Weighted clusters for a compass–Heisenberg-type model on the CdSO₄ net, K = (−1, −1), J = −0.3

Spins 1/2 with Pauli matrices σ = (X, Y, Z) sit on the infinite CdSO₄ net (layers of parallel chains, stacked crosswise). Its 3D cell has two sites (A1, A2), and A1(1,0,0) is A1 shifted by (1,0,0) cells. Each cell's four bonds form two symmetry classes:
class 1, K₁ = −1: x-bonds A1–A1(1,0,0), A2–A2(0,1,0) (making chains)
class 2, K₂ = −1: y-bonds A1–A2, A1–A2(0,0,−1) (making chains)
H = Σ K σᵞᵢσᵞⱼ + J Σ σᵢ·σⱼ counts each bond once, with J = −0.3. Here γ is the bond's own axis. Bound the ground-state energy per site, e.

Bounds are rounded outwards (lower ones down, upper ones up), and a tiny safety margin can shift even round values. Gaps and percentages come from the printed numbers.

Let k₁, k₂ be the means of ⟨σᵞσᵞ⟩ over each class and c₁, c₂ those of ⟨σ·σ⟩ over each class. Then e = −k₁ − k₂ − 0.3 c₁ − 0.3 c₂. One bond is diagonal in Bell states, with levels 1.9, 0.7, −1.3, −1.3. Term by term, e ≥ −2 × 1.3 = −2.6000.

Any state bounds e from above. These repeat a unit along the given cell vectors, perhaps with commuting or disjoint gates on top, so that interval arithmetic can evaluate them on the infinite lattice.
optimized unit | repeated by | e ≤
two unentangled spins | (1,0,0) (0,1,0) (0,0,1) | −1.6 + 10⁻⁶
two spins with 4 commuting gates exp(−iθSᶻSᶻ), one a bond, in local axes | (1,0,0) (0,1,0) (0,0,1) | −1.6848
one 16-site and one 2-site cluster | (2,−1,0) (1,2,1) (0,2,−1) | −1.6652
one 16-site cluster joined by four 4-site gates | (2,0,0) (0,2,1) (0,2,−1) | −1.6902

For Anderson's cluster bound, spread one cell's total couplings, −2 for k₁, −2 for k₂, −0.6 for c₁ and −0.6 for c₂, over the matching terms in a cluster, to make an operator W. Averaged over its symmetry copies, ⟨W⟩ = 2e in the ground state, so e ≥ λ/2 for its lowest eigenvalue λ. The weights can be tuned, and other terms added with weights that cancel over equivalent places, since neither changes that average. These are six of 44 clusters tried with tuned weights, each the best trade-off of bound and simplicity in its size range, except V, picked as a weaker contrast:
I, A1 with its four neighbours: A1, A1(1,0,0), A1(−1,0,0), A2, A2(0,0,−1)
II, A1 with its four neighbours and two further sites: A1, A1(−1,0,0), A1(1,0,0), A2, A2(0,0,−1), A2(−1,0,0), A2(−1,0,−1)
III, a class-2 bond with its six neighbours and one further site: A1, A2, A1(−1,0,0), A1(1,0,0), A2(0,1,0), A2(0,−1,0), A1(0,0,1), A2(0,0,−1), A2(−1,0,0)
IV, a class-2 bond with its six neighbours and three further sites: A1, A2, A1(−1,0,0), A1(1,0,0), A2(0,1,0), A2(0,−1,0), A1(0,0,1), A2(0,0,−1), A2(−1,0,0), A1(−1,0,1), A2(1,0,0)
V, A1 with its four neighbours and six further sites: A1, A1(1,0,0), A1(−1,0,0), A2, A2(0,0,−1), A1(2,0,0), A1(−2,0,0), A2(1,0,0), A2(−1,0,0), A2(1,0,−1), A2(−1,0,−1)
VI, a class-2 bond with its six neighbours and six further sites: A1, A2, A1(−1,0,0), A1(1,0,0), A2(0,1,0), A2(0,−1,0), A1(0,0,1), A2(0,0,−1), A2(−1,0,0), A1(−1,0,1), A2(1,0,0), A1(1,0,1), A1(0,1,0), A1(0,−1,0)

The table has certified lower bounds on e, with the number of free weights in brackets. The gap is from a row's best bound to the best trial state's energy, relative to that energy's magnitude, 1.6902.
cluster | sites | bonds by class | equal weights | tuned weights | added pair terms | added four-site terms | gap | seconds
I | 5 | 2+2 | −1.9151 | none free | none free | none free | 13% | <0.1
II | 7 | 2+4 | −1.9004 | −1.8703 (4) | −1.8672 (17) | −1.8669 (113) | 10% | 1
III | 9 | 4+4 | −1.8702 | −1.8192 (10) | −1.7745 (56) | not run | 5.0% | 6
IV | 11 | 5+6 | −1.8820 | −1.7989 (16) | −1.7589 (101)* | not run | 4.1% | 45
V | 11 | 4+6 | −1.8501 | −1.8259 (4) | −1.8230 (23) | not run | 7.9% | 2
VI | 14 | 6+9 | −1.8464 | −1.7776 (14) | not run | not run | 5.2% | 22
A * marks a search that stopped early. On IV, tuned weights close 43% of the gap from −1.8820 and added pair terms 21%. The 9 sites of III beat the 11 of V by 0.0485.

Number the sites of VI from 1 to 14. Each row's terms share its weight evenly.
for | terms | equal weight | mean in a ground state of that W | tuned weight
k₁ | 1–3, 1–4 | −2/3 | 0.481 | −0.59
k₁ | 2–5, 2–6 | −2/3 | 0.552 | −1
k₁ | 7–10, 7–12 | −2/3 | 0.637 | −0.41
k₂ | 1–2 | −2/9 | 0.607 | −0.74
k₂ | 1–8 | −2/9 | 0.785 | −0.09
k₂ | 2–7 | −2/9 | 0.518 | −0.63
k₂ | 3–9, 4–11 | −4/9 | 0.842 | −0.16
k₂ | 5–13, 6–14 | −4/9 | 0.793 | −0.27
k₂ | 9–10, 11–12 | −4/9 | 0.741 | −0.11
c₁ | 1–3, 1–4 | −0.2 | 0.985 | −0.14
c₁ | 2–5, 2–6 | −0.2 | 0.967 | −0.38
c₁ | 7–10, 7–12 | −0.2 | 0.970 | −0.08
c₂ | 1–2 | −1/15 | 0.756 | −0.17
c₂ | 1–8 | −1/15 | 0.884 | −0.06
c₂ | 2–7 | −1/15 | 0.746 | −0.13
c₂ | 3–9, 4–11 | −2/15 | 0.907 | −0.07
c₂ | 5–13, 6–14 | −2/15 | 0.929 | −0.11
c₂ | 9–10, 11–12 | −2/15 | 0.831 | −0.06
Equal weights let k₂ be 0.518 on 2–7 but 0.842 on the equivalent 3–9. Tuning gives these two terms the weights −0.63 and −0.080, and both means become 0.634 in a mixture of the tuned W's lowest states. With these rounded weights, interval Cholesky factorization proves W ≥ −3.5551, so e ≥ −1.7776.

The best lower bound is the table's entry for IV with added pair terms, whose certificate isn't printed. So −1.7589 ≤ e ≤ −1.6902, which is 0.0902 to 0.1589 below the unentangled state's −1.6. Diagonalizing 16 sites with periods (2,−2,0) (1,1,1) (1,1,−1) gives an uncertified −1.7221.
uncertified mean | optimum of cluster IV | best trial state | difference × coefficient in e
k₁ | 0.5560 | 0.9319 | −0.3759
k₂ | 0.6334 | 0.1849 | 0.4485
c₁ | 0.9662 | 0.9360 | 0.0091
c₂ | 0.9240 | 0.9753 | −0.0154
The last column adds up to 0.0663, which differs from cluster IV's gap of 0.0687 as its optimum's means are only approximate.

Retuning cluster IV, without added terms, at other values of J gives these bounds, beside its uncertified means:
J | e ≥ | k₁ | k₂ | c₁ | c₂
−0.9 | −2.9570 | 0.59 | 0.61 | 0.98 | 0.98
−0.7 | −2.5664 | 0.59 | 0.61 | 0.98 | 0.97
−0.5 | −2.1794 | 0.60 | 0.62 | 0.97 | 0.96
−0.1 | −1.4345 | 0.63 | 0.63 | 0.88 | 0.85
0.1 | −1.1826 | 0.62 | 0.63 | 0.35 | 0.40
0.5 | −1.0001 | 0.33 | 0.33 | −0.33 | −0.34
Used as a trial state at another J, the original ground state has energy e + (c₁ + c₂)(J + 0.3), which can't be below that row's bound. Since e ≤ −1.6902, J = −0.1 gives c₁ + c₂ ≥ (−1.4345 + 1.6902)/0.2 ≥ 1.278.